From DQG towards DQG+T1+T2, one inequality at a time: thioacrolein (H₂CCHCHS), (8e, 8o)

The model geometry is planar Cs, with these bond lengths in Å: C1–C2 1.35; C2–C3 1.45; C3–S 1.63; C1–H1 1.09; C1–H2 1.09; C2–H3 1.09; C3–H4 1.10. Angles: C3–C2–C1 122°, S–C3–C2 125°, H3–C2–C1 121°, H1–C1–C2 122°, H2–C1–C2 121°, H4–C3–C2 115°. Dihedrals: S–C3–C2–C1 180°, C3–C2–C1–H1 180°. H is the Coulomb Hamiltonian of 8 electrons in the 8 natural orbitals of a ¹A′ CASSCF/def2-SVP solution, with 15 inner orbitals (14 a′, 1 a″) kept full. This finite model is defined by its integrals in double precision, and its lower bounds say nothing about the continuum.

Orbitals (Cs labels; main atomic weights):
1 (a′): σ(C1–H1, C2–H3); C2 2p 23%, C1 2p 22%, H3 1s 21%
2 (a′): σ(C1–H1, C2–H3); H1 1s 24%, H3 1s 22%, C1 2p 20%
3 (a″): π(C–C, C–S); C2 2p 38%, C3 2p 26%, C1 2p 24%
4 (a″): π(C1–C2, C3–S); S 3p 47%, C1 2p 24%
5 (a″): π*(C1–C2, C3–S); S 3p 33%, C1 2p 30%, C3 2p 29%
6 (a″): π*(C–C, C–S); C2 2p 41%, C3 2p 27%, C1 2p 22%
7 (a′): σ*(C1–H1, C2–H3); H1 1s 30%, H3 1s 25%, C1 2p 12%
8 (a′): σ*(C1–H1, C2–H3); H3 1s 29%, H1 1s 24%, C2 2p 15%

The determinant Φ with occupations |22220000⟩ lies at −513.2016 hartree. E is H's lowest singlet eigenvalue, in millihartree (mEh) from there, and −E will be called the correlation energy. Starting from the DQG lower bound, how much does each short violated inequality of type T1 or T2 buy?

Energy bounds are rounded outwards (lower ones down, upper ones up). The gaps and percentages that follow come from the printed numbers.

⟨H⟩ is linear in the one- and two-electron density matrices (the moments), so its minimum under conditions that every state obeys is a lower bound, here certified in interval arithmetic. The minimizing moments are called the optimum. With annihilators a, occupations n = a†a and their total N, ⟨B†B⟩ ≥ 0 for any linear combination B of monomials aa (D), a†a† (Q) or a†a (G). For aaa (T1) or a†aa (T2), the three-electron terms cancel in ⟨B†B + BB†⟩ ≥ 0. The moments are spin-invariant, and obey the sum rules ⟨X(N − 8)⟩ = ⟨XS_z⟩ = 0 for X = 1 or a†a.

Full CI (900 ¹A′ functions) gives a state Ψ with the leading weights |22220000⟩ 0.881, |22202000⟩ 0.042, |22111100⟩ 0.034, |22020200⟩ 0.0076, |11220011⟩ 0.0072, |22022000⟩ 0.0070 and occupations 1.982, 1.980, 1.928, 1.865, 0.142, 0.066, 0.019, 0.018. Ψ proves E ≤ −95.5284 and is numerically exact, so a lower bound's gap to that is its own slack. DQG gives E ≥ −103.28, a gap of 8.1% of the correlation energy, and DQG+T1+T2 gives E ≥ −95.6512 (0.13%, in 9.2 s). Each step below finds a few monomials that expose a violation in the last optimum, imposes the condition on all their combinations (a small block of its matrix), and minimizes again. Progress is given as a share of the way from DQG to DQG+T1+T2. Moments are uncertified, and those of the DQG optimum include the occupations 1.979, 1.977, 1.924, 1.855, 0.150, 0.072, 0.022, 0.021.

Step 1. The optimum violates T1 on orbitals 3 [π(C–C, C–S)], 5 [π*(C1–C2, C3–S)] and 6 [π*(C–C, C–S)]. Take B₁ = a₆↓a₅↑a₃↑ and B₂ = a₆↑a₅↑a₃↓ (braces are anticommutators).
rounded mean of | Ψ | DQG
{B₁†, B₁} = n₃↑n₅↑n₆↓ + (1−n₃↑)(1−n₅↑)(1−n₆↓) = 1 − n₃↑ − n₅↑ − n₆↓ + n₃↑n₅↑ + n₃↑n₆↓ + n₅↑n₆↓ | 0.013 | 0.004
{B₂†, B₂} = n₃↓n₅↑n₆↑ + (1−n₃↓)(1−n₅↑)(1−n₆↑) | 0.003 | 0.000
{B₁†, B₂} = [n₅↑ + (1−n₅↑)]a†₃↑a†₆↓a₆↑a₃↓ = a†₃↑a†₆↓a₆↑a₃↓ | 0.004 | 0.006
In the last column B₂ has a mean square of about zero, which by Cauchy–Schwarz leaves no room for such a cross term. For B = B₁ − B₂, ⟨B†B + BB†⟩ = 0.004 + 0.000 − 2×0.006 = −0.008, against 0.008 in Ψ. Then E ≥ −103.06, up by 0.22, and 2.9% of the way.

Step 2. The optimum violates T2 on orbitals 3 [π(C–C, C–S)], 5 [π*(C1–C2, C3–S)] and 6 [π*(C–C, C–S)]. Take B₁ = a†₃↓a₆↑a₅↑ and B₂ = a†₅↓a₆↑a₃↑.
rounded mean of | Ψ | after step 1
{B₁†, B₁} = (1−n₃↓)n₅↑n₆↑ + n₃↓(1−n₅↑)(1−n₆↑) = n₃↓ − n₃↓n₅↑ − n₃↓n₆↑ + n₅↑n₆↑ | 0.8990 | 0.9069
{B₂†, B₂} = n₃↑(1−n₅↓)n₆↑ + (1−n₃↑)n₅↓(1−n₆↑) | 0.0118 | 0.0055
{B₁†, B₂} = −[n₆↑ + (1−n₆↑)]a†₅↑a†₅↓a₃↓a₃↑ = −a†₅↑a†₅↓a₃↓a₃↑ | 0.0823 | 0.0869
In the last column the cross term's size exceeds the Cauchy–Schwarz limit √(0.9069×0.0055) = 0.0706. For B = B₁ − 8B₂, ⟨B†B + BB†⟩ = 0.9069 + 64×0.0055 − 16×0.0869 = −0.1315, against 0.3374 in Ψ. Then E ≥ −103.00, up by 0.06, and 3.7% of the way.

Step 3. The optimum violates T1 on orbitals 3 [π(C–C, C–S)], 4 [π(C1–C2, C3–S)] and 5 [π*(C1–C2, C3–S)]. Take B₁ = a₅↑a₃↓a₃↑ and B₂ = a₅↑a₄↓a₄↑.
rounded mean of | Ψ | after step 2
{B₁†, B₁} = n₃↑n₃↓n₅↑ + (1−n₃↑)(1−n₃↓)(1−n₅↑) = 1 − n₃↑ − n₃↓ − n₅↑ + n₃↑n₃↓ + n₃↑n₅↑ + n₃↓n₅↑ | 0.0518 | 0.0569
{B₂†, B₂} = n₄↑n₄↓n₅↑ + (1−n₄↑)(1−n₄↓)(1−n₅↑) | 0.0118 | 0.0089
{B₁†, B₂} = [n₅↑ + (1−n₅↑)]a†₃↑a†₃↓a₄↓a₄↑ = a†₃↑a†₃↓a₄↓a₄↑ | 0.0216 | 0.0254
In the last column the cross term's size exceeds the Cauchy–Schwarz limit √(0.0569×0.0089) = 0.0225. For B = B₁ − 2B₂, ⟨B†B + BB†⟩ = 0.0569 + 4×0.0089 − 4×0.0254 = −0.0091, against 0.0126 in Ψ. Then E ≥ −102.97, up by 0.03, and 4.1% of the way.

Step 4. The optimum violates T2 on orbitals 3 [π(C–C, C–S)], 5 [π*(C1–C2, C3–S)] and 6 [π*(C–C, C–S)]. Take B₁ = a†₃↓a₆↑a₅↑, B₂ = a†₆↓a₅↑a₃↑ and B₃ = a†₅↓a₆↑a₃↑.
rounded mean of | Ψ | after step 3
{B₁†, B₁} = (1−n₃↓)n₅↑n₆↑ + n₃↓(1−n₅↑)(1−n₆↑) = n₃↓ − n₃↓n₅↑ − n₃↓n₆↑ + n₅↑n₆↑ | 0.8990 | 0.9046
{B₂†, B₂} = n₃↑n₅↑(1−n₆↓) + (1−n₃↑)(1−n₅↑)n₆↓ | 0.0517 | 0.0561
{B₃†, B₃} = n₃↑(1−n₅↓)n₆↑ + (1−n₃↑)n₅↓(1−n₆↑) | 0.0118 | 0.0085
{B₁†, B₂} = [n₅↑ + (1−n₅↑)]a†₆↑a†₆↓a₃↓a₃↑ = a†₆↑a†₆↓a₃↓a₃↑ | −0.0917 | −0.1158
{B₁†, B₃} = −[n₆↑ + (1−n₆↑)]a†₅↑a†₅↓a₃↓a₃↑ = −a†₅↑a†₅↓a₃↓a₃↑ | 0.0823 | 0.0877
{B₂†, B₃} = −[n₃↑ + (1−n₃↑)]a†₅↑a†₅↓a₆↓a₆↑ = −a†₅↑a†₅↓a₆↓a₆↑ | −0.0188 | −0.0232
For B = B₁ − 3B₂ − 11B₃, the last column gives ⟨B†B + BB†⟩ = 0.9046 + 9×0.0561 + 121×0.0085 + 6×0.1158 − 22×0.0877 − 66×0.0232 = −0.3278, against 0.2909 in Ψ. Then E ≥ −102.73, up by 0.24, and 7.2% of the way.

Step 5. The optimum violates T1 on orbitals 3 [π(C–C, C–S)], 4 [π(C1–C2, C3–S)] and 5 [π*(C1–C2, C3–S)]. Take B₁ = a₅↑a₄↓a₃↑ and B₂ = a₅↓a₄↑a₃↑.
rounded mean of | Ψ | after step 4
{B₁†, B₁} = n₃↑n₄↓n₅↑ + (1−n₃↑)(1−n₄↓)(1−n₅↑) = 1 − n₃↑ − n₄↓ − n₅↑ + n₃↑n₄↓ + n₃↑n₅↑ + n₄↓n₅↑ | 0.0125 | 0.0066
{B₂†, B₂} = n₃↑n₄↑n₅↓ + (1−n₃↑)(1−n₄↑)(1−n₅↓) | 0.0025 | 0.0013
{B₁†, B₂} = [n₃↑ + (1−n₃↑)]a†₄↓a†₅↑a₅↓a₄↑ = a†₄↓a†₅↑a₅↓a₄↑ | 0.0039 | 0.0054
In the last column the cross term's size exceeds the Cauchy–Schwarz limit √(0.0066×0.0013) = 0.0029. For B = B₁ − B₂, ⟨B†B + BB†⟩ = 0.0066 + 0.0013 − 2×0.0054 = −0.0029, against 0.0072 in Ψ. Then E ≥ −102.71, up by 0.02, and 7.5% of the way.

Step 6. The optimum violates T2 on orbitals 3 [π(C–C, C–S)], 4 [π(C1–C2, C3–S)], 5 [π*(C1–C2, C3–S)] and 6 [π*(C–C, C–S)]. Take B₁ = a†₄↓a₆↑a₃↑ and B₂ = a†₆↓a₆↑a₅↑.
rounded mean of | Ψ | after step 5
{B₁†, B₁} = n₃↑(1−n₄↓)n₆↑ + (1−n₃↑)n₄↓(1−n₆↑) = n₄↓ − n₃↑n₄↓ + n₃↑n₆↑ − n₄↓n₆↑ | 0.0120 | 0.0117
{B₂†, B₂} = n₅↑n₆↑(1−n₆↓) + (1−n₅↑)(1−n₆↑)n₆↓ | 0.0028 | 0.0005
{B₁†, B₂} = [n₆↑ + (1−n₆↑)]a†₃↑a†₆↓a₅↑a₄↓ = a†₃↑a†₆↓a₅↑a₄↓ | −0.0041 | −0.0049
In the last column the cross term's size exceeds the Cauchy–Schwarz limit √(0.0117×0.0005) = 0.0024. For B = B₁ + 2B₂, ⟨B†B + BB†⟩ = 0.0117 + 4×0.0005 − 4×0.0049 = −0.0059, against 0.0068 in Ψ. Then E ≥ −102.68, up by 0.03, and 7.9% of the way.

Step 7. The optimum violates T1 on orbitals 3 [π(C–C, C–S)], 4 [π(C1–C2, C3–S)], 5 [π*(C1–C2, C3–S)] and 6 [π*(C–C, C–S)]. Take B₁ = a₆↑a₄↑a₃↑ and B₂ = a₅↑a₄↑a₃↑.
rounded mean of | Ψ | after step 6
{B₁†, B₁} = n₃↑n₄↑n₆↑ + (1−n₃↑)(1−n₄↑)(1−n₆↑) = 1 − n₃↑ − n₄↑ − n₆↑ + n₃↑n₄↑ + n₃↑n₆↑ + n₄↑n₆↑ | 0.0006 | 0.0012
{B₂†, B₂} = n₃↑n₄↑n₅↑ + (1−n₃↑)(1−n₄↑)(1−n₅↑) | 0.0004 | 0.0000
{B₁†, B₂} = [n₃↑n₄↑ − (1−n₃↑)(1−n₄↑)]a†₆↑a₅↑ = −(1 − n₃↑ − n₄↑)a†₆↑a₅↑ | −0.0004 | −0.0017
In the last column B₂ has a mean square of about zero, which by Cauchy–Schwarz leaves no room for such a cross term. For B = B₁ + B₂, ⟨B†B + BB†⟩ = 0.0012 + 0.0000 − 2×0.0017 = −0.0022, against 0.0002 in Ψ. Then E ≥ −102.63, up by 0.05, and 8.5% of the way.

Step 8. The optimum violates T1 on orbitals 4 [π(C1–C2, C3–S)], 5 [π*(C1–C2, C3–S)] and 6 [π*(C–C, C–S)]. Take B₁ = a₆↑a₅↓a₄↑ and B₂ = a₆↑a₅↑a₄↓.
rounded mean of | Ψ | after step 7
{B₁†, B₁} = n₄↑n₅↓n₆↑ + (1−n₄↑)(1−n₅↓)(1−n₆↑) = 1 − n₄↑ − n₅↓ − n₆↑ + n₄↑n₅↓ + n₄↑n₆↑ + n₅↓n₆↑ | 0.0128 | 0.0068
{B₂†, B₂} = n₄↓n₅↑n₆↑ + (1−n₄↓)(1−n₅↑)(1−n₆↑) | 0.0024 | 0.0012
{B₁†, B₂} = [n₆↑ + (1−n₆↑)]a†₄↑a†₅↓a₅↑a₄↓ = a†₄↑a†₅↓a₅↑a₄↓ | 0.0039 | 0.0048
In the last column the cross term's size exceeds the Cauchy–Schwarz limit √(0.0068×0.0012) = 0.0029. For B = B₁ − 2B₂, ⟨B†B + BB†⟩ = 0.0068 + 4×0.0012 − 4×0.0048 = −0.0076, against 0.0068 in Ψ. Then E ≥ −102.60, up by 0.03, and 8.9% of the way.

Some later steps, taken in the same way:
step | type | the block's lowest eigenvalue | E ≥ | of the way | gap over −E
10 | T1 | −0.0022 | −102.49 | 10% | 7.3%
15 | T2 | −0.00095 | −102.34 | 12% | 7.1%
20 | T1 | −0.00037 | −102.29 | 13% | 7.1%
30 | T2 | −0.0015 | −102.10 | 15% | 6.9%
40 | T1 | −0.00055 | −101.91 | 18% | 6.7%

At step 10, withdrawing the block of step 1, 2, 3, 4, 5, 6, 7 or 8 would cost 0.18, under 0.01, 0.02, 0.27, under 0.01, 0.03, 0.12 or under 0.01 mEh. After step 40, the whole matrices still have an eigenvalue of −0.0052 in T1 and −0.0078 in T2.